Is there a gap in a qubit chain with the move 1011 ↔ 1101?

Each site of an infinite chain has the states |0⟩, |1⟩, and H = Σhᵢ, where hᵢ acts on 4 consecutive sites as P₁ + P₂, with orthogonal projectors on
P₁: 2|1011⟩ − |1101⟩
P₂: |0011⟩
Bound Δ, the infimum of the positive spectrum over all finite defects and domain walls between zero-energy states.

All bounds are rounded outwards (lower ones down, upper ones up). The percentage width comes from the printed bounds, as does the percentage after “at least”, which is rounded down.

The moves conserve the count N(1). Up to period 3, the repeating patterns on which no term acts are 0, 1, 01 and 001.

Upper bounds. H maps a finite defect in such patterns only to other shapes and positions of it, and any positive level among these is at least Δ (z is the Bloch phase per step, tried at ±1). A search of hundreds of defects for low levels gave these examples:
- …000 111… cannot move. On it H = 1.
- …000 1011 000… and …000 1101 000… form a closed class, which stays in place. On it 5H = [[4,−2], [−2,6]]. Here the lowest level is (5 − √5)/5 ≤ 0.5528.
- …111 0 111… only hops, in steps of 1. On it 5H = 5 − 2z − 2z⁻¹. At z = 1 this is 1/5.

On 5 sites, h₁+h₂ splits the strings on which it acts into connected classes:
00011 (and 3 more with this spectrum): 1
01011 01101 (and 1 more with this spectrum): [[4,−2], [−2,1]]/5, eigenvalues 0, 1
10111 11011 11101: [[4,−2,0], [−2,5,−2], [0,−2,1]]/5, eigenvalues 0, 3/5, 7/5

On 7 sites, h₁+h₂+h₃+h₄ has these lowest classes:
0001011 0001101 (and 2 more with this spectrum): [[4,−2], [−2,6]]/5, characteristic polynomial 5x² − 10x + 4, eigenvalues (5 − √5)/5, (5 + √5)/5
0101011 0101101 0110101 (and 3 more with this spectrum): [[4,−2,0], [−2,5,−2], [0,−2,1]]/5, eigenvalues 0, 3/5, 7/5
0101111 0110111 0111011 0111101 (and 1 more with this spectrum): [[4,−2,0,0], [−2,5,−2,0], [0,−2,5,−2], [0,0,−2,1]]/5, characteristic polynomial x(x − 1)(25x² − 50x + 17), eigenvalues 0, (5 − 2√2)/5, 1, (5 + 2√2)/5
1010111 1011011 1011101 1101011 1101101 1110101: [[4,−2,0,0,0,0], [−2,9,−2,−2,0,0], [0,−2,5,0,−2,0], [0,−2,0,5,−2,0], [0,0,−2,−2,6,−2], [0,0,0,0,−2,1]]/5, characteristic polynomial x(x − 1)(25x² − 50x + 17)(25x² − 75x + 42), eigenvalues 0, (5 − 2√2)/5, (15 − √57)/10, 1, (5 + 2√2)/5, …
1011111 1101111 1110111 1111011 1111101: [[4,−2,0,0,0], [−2,5,−2,0,0], [0,−2,5,−2,0], [0,0,−2,5,−2], [0,0,0,−2,1]]/5, characteristic polynomial x(25x² − 40x + 11)(25x² − 60x + 31), eigenvalues 0, (4 − √5)/5, (6 − √5)/5, (4 + √5)/5, (6 + √5)/5

A short certificate, checked exactly, is M = 0.15{h₁,h₂} + 0.5{h₂,h₃} + 0.35{h₃,h₄} + 0.5{h₁,h₃} + 0.5{h₂,h₄} + {h₁,h₄} + ΣᵢΣ_P aᵢ(P) Pᵢ ≥ 0, where h = ΣP:
projector | a₁, a₂, a₃, a₄ | 1 − Σa
P₁ | 0.14, 0.25, 0.29, 0.18 | 0.14
P₂ | 0.2, 0.4, 0.2, 0.06 | 0.14
The anticommutators have total weight 1 at each distance up to 3, as in H², and farther terms commute and have products ≥ 0. So the translates of M add up to at most H² − 0.14H, and Δ ≥ 0.14.

Lower bounds. Let εₘ be the least nonzero level of m consecutive terms with open ends. Terms more than 3 apart commute, so their products are ≥ 0, and ‖h‖ ≤ 1. Squaring the block and adding its translates, as Knabe did, then gives Δ ≥ (mεₘ − 3²)/(m − 3), which no length below makes positive. More flexibly, a semidefinite program makes Σᵢⱼhᵢhⱼ/(m − |i − j|) − γΣhᵢ/m + Y⊗1 − 1⊗Y ≥ 0 on the block, where Y acts on the excited states of m − 1 terms, within each class of strings that they connect. Over all translates Y cancels and only distant products are missing, so H² ≥ γH and Δ ≥ γ.
m | largest matrix | εₘ ≥ | in the class of | unknowns in Y | γ | seconds
4 | 6 | 0.3527 | 1011111 | 31 | 0.199999 | 0.2
5 | 10 | 0.3071 | 10111111 | – | not run | 0.02
6 | 15 | 0.2792 | 101111111 | – | not run | 0.04
7 | 21 | 0.2608 | 1011111111 | – | not run | 0.1
8 | 35 | 0.2482 | 10111111111 | – | not run | 0.1
9 | 56 | 0.2391 | 101111111111 | – | not run | 0.2

What mattered at m = 4. Each version of that inequality is limited by a worst block state (uncertified), whose products at distance 0, 1, … add up to about the best γ, in units of its energy. With Y = 0 it has 19, 41, 9, 31% of its energy on successive terms, whereas Y forces equal shares.
version | % of its energy in the leading parts of h | products by distance | γ
Y = 0 | P₁: 100 | 1.0000, −0.3455, −0.6043, ≈0 | 0.0502
full | P₁: 100 | 1.000, −0.336, −0.464, ≈0 | 0.199999

So 0.199999 ≤ Δ ≤ 1/5, a width of under 0.001% of the upper bound. The level ε₉ exceeds Δ by at least 19%.